Choosing moments to bound the energy of stilbene in the Hubbard model

The molecule is C₁₄H₁₂, with the SMILES C(=Cc1ccccc1)c1ccccc1. Its 14 carbons, numbered in that order, have one π orbital each, and the 15 bonds are 1–2–…–8, 9–10–11–12–13–14, 1–9, 3–8 and 9–14. The Hamiltonian is H = −Σ tᵢⱼhᵢⱼ + U Σ nᵢ↑nᵢ↓, where hᵢⱼ = Σσ (c†ᵢσ cⱼσ + h.c.) hops along a bond. The hopping tᵢⱼ is 1.1 on 1–2, 0.9 on 1–9 and 2–3, and 1 on the other bonds, with U = 8.

E₀ is the lowest energy of this finite lattice model with 14 π electrons. Which of 11 families of constraints raise a lower bound on it most cheaply?

Bounds are rounded outwards (lower ones down, upper ones up). Unless stated otherwise, gaps and percentages come from the printed numbers.

The Hückel levels are ±2.183, ±2.049, ±1.506, ±1.122, ±1 (twice) and ±0.582, so 14 free electrons close a shell below a gap of 1.164, at a total of −18.88. With the interaction, the best determinant found, which breaks spin symmetry with |n↑ − n↓| up to 0.94, gives E₀ ≤ −3.642, and a matrix-product state of bond dimension 200 gives E₀ ≤ −4.918. Their difference, 1.276, serves as the correlation energy.

A ground state makes the matrix ⟨A†B⟩ positive semidefinite for A, B in any list of operators, and has ⟨A†(Σnᵢ − 14)⟩ = 0, so the least ⟨H⟩ under these conditions is a lower bound. The first list has 1, cᵢσ, nᵢ, nᵢ↑nᵢ↓, cᵢ↑cᵢ↓, the spins Sᵢ and their adjoints. Averaging over spin rotations, particle–hole conjugation and the eight permutations of the atoms that preserve H leaves 133 unknown moments, and the bound is −18.885, which up to rounding is no better than dropping the interaction. No state has the optimal moments found. They make atom 3 empty, single and double with probabilities p₀ = 0.000, p₁ = 1.000 and p₂ = 0.000, for which Cauchy–Schwarz limits √(⟨h₂₃⟩² + ⟨h₃₄⟩² + ⟨h₃₈⟩²) to √(8p₁)(√p₀ + √p₂) = 0.00, yet they have √(0.753² + 1.235² + 1.235²) = 1.90.

At atom 3 the equations of motion are
  [c₃↑, H] = −0.9c₂↑ − c₄↑ − c₈↑ + 8n₃↓c₃↑,
  [n₃↓c₃↑, H] = 8n₃↓c₃↑ − 0.9(n₃↓c₂↑ − S⁻₃c₂↓ + c†₂↓c₃↑c₃↓) − (n₃↓c₄↑ − S⁻₃c₄↓ + c†₄↓c₃↑c₃↓) − (n₃↓c₈↑ − S⁻₃c₈↓ + c†₈↓c₃↑c₃↓).
They suggest some of these 11 candidates, each taken together with adjoints, spin-rotated images and i ↔ j:
- Hubbard operators: nᵢ↓cᵢ↑ on the 14 atoms
- hops: Σσ c†ᵢσ cⱼσ on the 15 bonds
- singlet pairs: cᵢ↑cⱼ↓ − cᵢ↓cⱼ↑ on the 15 bonds
- spin-dressed electrons: Sᶻᵢcⱼ↑ + S⁻ᵢcⱼ↓ on the 15 bonds
- pair-dressed holes: c†ⱼ↓cᵢ↑cᵢ↓ on the 15 bonds
- exchange operators: Sᵢ·Sⱼ on the 15 bonds
- distant spin dressings: Sᶻᵢcₖ↑ + S⁻ᵢcₖ↓ on the 18 pairs i, k two bonds apart
- distant pairs: cᵢσ cₖσ′ on the 18 pairs i, k two bonds apart
- two-site density matrices: ρ ⪰ 0 on the 15 bonds
- three-site density matrices: ρ ⪰ 0 on the 18 connected triples
- stationarity conditions: ⟨[H, A†B]⟩ = 0, true of any eigenstate, for A and B of the form cᵢ↑ or nᵢ↓cᵢ↑

Each round tries every candidate left. The table gives the share of the remaining gap that it closes, and in brackets the moments that it adds. Of those that close at least 2% and a third of the round's largest share, the best per added moment is kept. A row ends when its family is kept. We stop after six rounds. Figures for sets whose bounds aren't printed use unrounded values.

candidate | round 1 | round 2 | round 3 | round 4 | round 5 | round 6
Hubbard operators | 90% (38) | 80% (33)
hops | 67% (94) | 50% (94) | 0% (94) | 0% (94) | 1% (72) | 0.5% (72)
singlet pairs | 71% (26) | 50% (26) | 0% (26) | 0% (26) | 1% (20) | 1% (20)
spin-dressed electrons | 0% (92) | 39% (87) | 52% (129)
pair-dressed holes | 62% (83) | 27% (83) | 5% (125) | 1% (205) | 15% (173) | 19% (245)
exchange operators | 0% (68) | 0% (68) | 0% (68) | 0% (68) | 0% (52) | 0% (52)
distant spin dressings | 0% (112) | 25% (112) | 16% (160) | 50% (254) | 22% (244)
distant pairs | 0% (137) | 14% (137) | 0% (127) | 30% (127) | 0% (121) | 0% (112)
two-site density matrices | 49% (5)
three-site density matrices | 89% (195) | 79% (190) | 34% (180) | 37% (154)
stationarity conditions | 0% (47) | 0% (47) | 0% (34) | 0.4% (34) | 1% (28) | 1% (28)

round | added | moments | largest block | seconds for the kept set | E₀ ≥ | gap/correlation energy
1 | two-site density matrices | 138 | 6 | 0.2 | −12.102 | 563%
2 | Hubbard operators | 171 | 10 | 0.2 | −6.353 | 112%
3 | spin-dressed electrons | 300 | 19 | 0.2 | −5.605 | 54%
4 | three-site density matrices | 454 | 19 | 0.5 | −5.349 | 34%
5 | distant spin dressings | 698 | 29 | 1.1 | −5.254 | 26%
6 | pair-dressed holes | 943 | 38 | 1.6 | −5.191 | 21%

The spin-dressed electrons work together with the two-site density matrices: they raise the bound by under 0.001 in round 1, but by 2.792 in round 2. Once the Hubbard operators are in, the gain from three-site density matrices falls from 5.692 to 0.493. Leaving one family out of the final set multiplies its gap by 1.00 (two-site density matrices), 3.3 (Hubbard operators), 1.99 (spin-dressed electrons), 1.23 (three-site density matrices), 1.35 (distant spin dressings) and 1.23 (pair-dressed holes).

Here are some uncertified moments of the optima found, beside the symmetry-averaged trial state's. Some spin correlations are left out.

moment | round 1 | round 2 | round 6 | trial state
⟨n₁↑n₁↓⟩ | 0.046 | 0.041 | 0.040 | 0.039
⟨n₃↑n₃↓⟩ | 0.046 | 0.053 | 0.050 | 0.046
⟨n₄↑n₄↓⟩ | 0.054 | 0.041 | 0.040 | 0.039
⟨n₅↑n₅↓⟩ | 0.054 | 0.042 | 0.041 | 0.039
⟨n₆↑n₆↓⟩ | 0.054 | 0.042 | 0.040 | 0.039
⟨h₁₂⟩ | 1.159 | 0.861 | 0.867 | 0.904
⟨h₁₉⟩ | 1.159 | 0.636 | 0.463 | 0.346
⟨h₃₄⟩ | 1.152 | 0.729 | 0.649 | 0.637
⟨h₄₅⟩ | 1.236 | 0.774 | 0.700 | 0.658
⟨h₅₆⟩ | 1.236 | 0.768 | 0.672 | 0.651
⟨S₁·S₂⟩ | – | – | −0.577 | −0.625
⟨S₁·S₉⟩ | – | – | −0.245 | −0.142
⟨S₃·S₄⟩ | – | – | −0.380 | −0.395
⟨S₄·S₅⟩ | – | – | −0.442 | −0.422
⟨S₅·S₆⟩ | – | – | −0.413 | −0.416

With the multipliers checked in interval arithmetic, the families kept give −5.191 ≤ E₀ ≤ −4.918. For other values of U, here is the bracket with the first list and Hubbard operators, and the share of it that one more family closes.

U | 1 | 2 | 4 | 16
E₀ ≤ | −15.621 | −12.841 | −8.761 | −2.549
E₀ ≥ | −15.766 | −13.335 | −9.956 | −3.537
hops | 0% | 0% | 0% | 0%
singlet pairs | 0% | 0% | 0% | 0%
spin-dressed electrons | 53% | 55% | 52% | 56%
pair-dressed holes | 12% | 10% | 8% | 2%
exchange operators | 0% | 0% | 0% | 0%
distant spin dressings | 24% | 23% | 20% | 10%
distant pairs | 0% | 0% | 0% | 0%
two-site density matrices | 0% | 0% | 0% | 0%
three-site density matrices | 11% | 14% | 20% | 52%
stationarity conditions | 0% | 0% | 0% | 0%